Young-diagram inequalities for an SU(4) strip with two sites, two hexagons and one octagon per cell

For each n ∈ ℤ, the sites aₙ and bₙ have four states (colours), P swaps two sites, and

H = Σₙ [P(aₙ, bₙ) + 4 [P(aₙ, bₙ₊₁) + P(bₙ, aₙ₊₂)]].

Bound the ground-state energy per cell, e, in exact rationals.

Bounds are rounded outwards (lower ones down, upper ones up), but values after ≈ are rounded to the nearest. The gap and percentages come from the printed bounds.

Averaged over n, let x = ⟨P(aₙ, bₙ)⟩, y = ⟨P(aₙ, bₙ₊₁)⟩ and z = ⟨P(bₙ, aₙ₊₂)⟩, so that e = x + 4y + 4z. A block here is two groups of sites, with one coupling inside each and one between them. The sum P(A) of all swaps in a group equals Σ(column − row) over the boxes of its Young diagram, which has at most four rows and is written by row lengths. The swaps across are P(A; B) = P(A ∪ B) − P(A) − P(B), and α⊗β → γ gives the diagrams of A, B and A ∪ B. A block's lowest level, averaged over its images under the lattice's symmetries, is a linear inequality on the means, and a linear program combines these.

Single bonds give x ≥ −1, y ≥ −1 and z ≥ −1, so e ≥ −1 − 4 − 4 = −9. Such blocks of three, four, five or six gain nothing in x, y and z alone.

Bring in the uncoupled p = ⟨P(aₙ, aₙ₊₁) + P(bₙ, bₙ₊₁)⟩/2, which must cancel in the end:
- 2P(b₁, b₂; a₁) − P(b₁, b₂) is least for [11]⊗[1] → [111], at 2(−3 + 1) − (−1) = −3, tied with [2]⊗[1] → [21], so 2x + 2y − p ≥ −3.
- P(b₁, a₂, b₃, a₄; b₂, a₃) is least for [211]⊗[2] → [2211], at −5 + 2 − 1 = −4, tied with [22]⊗[11] → [2211], [22]⊗[2] → [222] and [31]⊗[11] → [3111], so x + z + 2p ≥ −2.
Then e = (2/5)(2x + 2y − p) + (1/5)(x + z + 2p) + (16/5)y + (19/5)z ≥ −6/5 − 2/5 − 16/5 − 19/5 = −43/5 = −8.6. An optimal point is x = −3/5, y = −1, z = −1, p = −1/5.

Bring in the uncoupled q = ⟨P(aₙ, aₙ₊₂) + P(bₙ, bₙ₊₂)⟩/2 and r = ⟨P(aₙ, aₙ₊₃) + P(bₙ, bₙ₊₃)⟩/2, which must cancel in the end:
- P(a₁, b₁, a₂, a₄; b₂, a₃) is least for [211]⊗[2] → [2211], at −5 + 2 − 1 = −4, tied with [22]⊗[11] → [2211], [22]⊗[2] → [222] and [31]⊗[11] → [3111], so x + y + 2z + 3p + q ≥ −4.
- 3P(a₁, a₂, a₄; b₂) − P(a₁, a₂, a₄) is least for [111]⊗[1] → [1111], at 3(−6 + 3) − (−3) = −6, tied with [21]⊗[1] → [211] and [3]⊗[1] → [31], so 3x + 3y + 3z − p − q − r ≥ −6.
- P(a₁, a₄) is ±1, so r ≥ −1.
Then e = (1/8)(x + y + 2z + 3p + q) + (1/8)(3x + 3y + 3z − p − q − r) + (1/4)(2x + 2y − p) + 3y + (27/8)z + (1/8)r ≥ −1/2 − 3/4 − 3/4 − 3 − 27/8 − 1/8 = −17/2 = −8.5. An optimal point is x = −1/2, y = −1, z = −1, p = 0, q = −1/2, r = −1.

All two-group blocks of up to six among seven consecutive sites (ordered a₁, b₁, a₂, …), with 9 unknowns, give e ≥ −1289/153 ≈ −8.4248 from 8 inequalities, a separate certificate that is not printed. The uncoupled p, q and r were picked with hindsight, by trying subsets of the means in this program's certificate.

From above, take products of antisymmetrized blocks. A swap is −1 inside one, and between blocks its mean is the chance of equal colours. Periods of 1, 2, 3 and 4 cells were searched.
- Single sites, repeated every cell: give colour 1 to a₁ and colour 2 to b₁. Then x = 0, y = 0 and z = 0, so e ≤ 0.
- Pairs, repeated every two cells: antisymmetrize a₁b₂ in colours {1, 2} and a₂b₃ in colours {3, 4}. Then x = 0, y = −1 and z = 0, so e ≤ −4.
- Up to four sites, repeated every four cells: antisymmetrize a₁b₂a₄ in colours {1, 2, 3}, b₁a₃b₄ in colours {1, 2, 4} and a₂b₃ in colours {3, 4}. Then x = (2×2/9 + 2×1/6)/4 = 7/36, y = (−3×1 + 2/9)/4 = −25/36 and z = (−2×1 + 2×1/6)/4 = −5/12, so e ≤ −17/4 = −4.25.

Numerically, weighted clusters of 8 sites certify e ≥ −7.984 (1 s), and a matrix-product state of bond dimension 32 certifies e ≤ −5.540 (19 s). The gap between the rational bounds −1289/153 (from all two-group blocks) and −17/4 is 4.17, about 54% of the best upper bound's depth below the infinite-temperature energy of 2.25.

The matrix-product state has x = 0.019, y = −0.779, z = −0.610, p = 0.114, q = 0.387 and r = −0.114 (uncertified).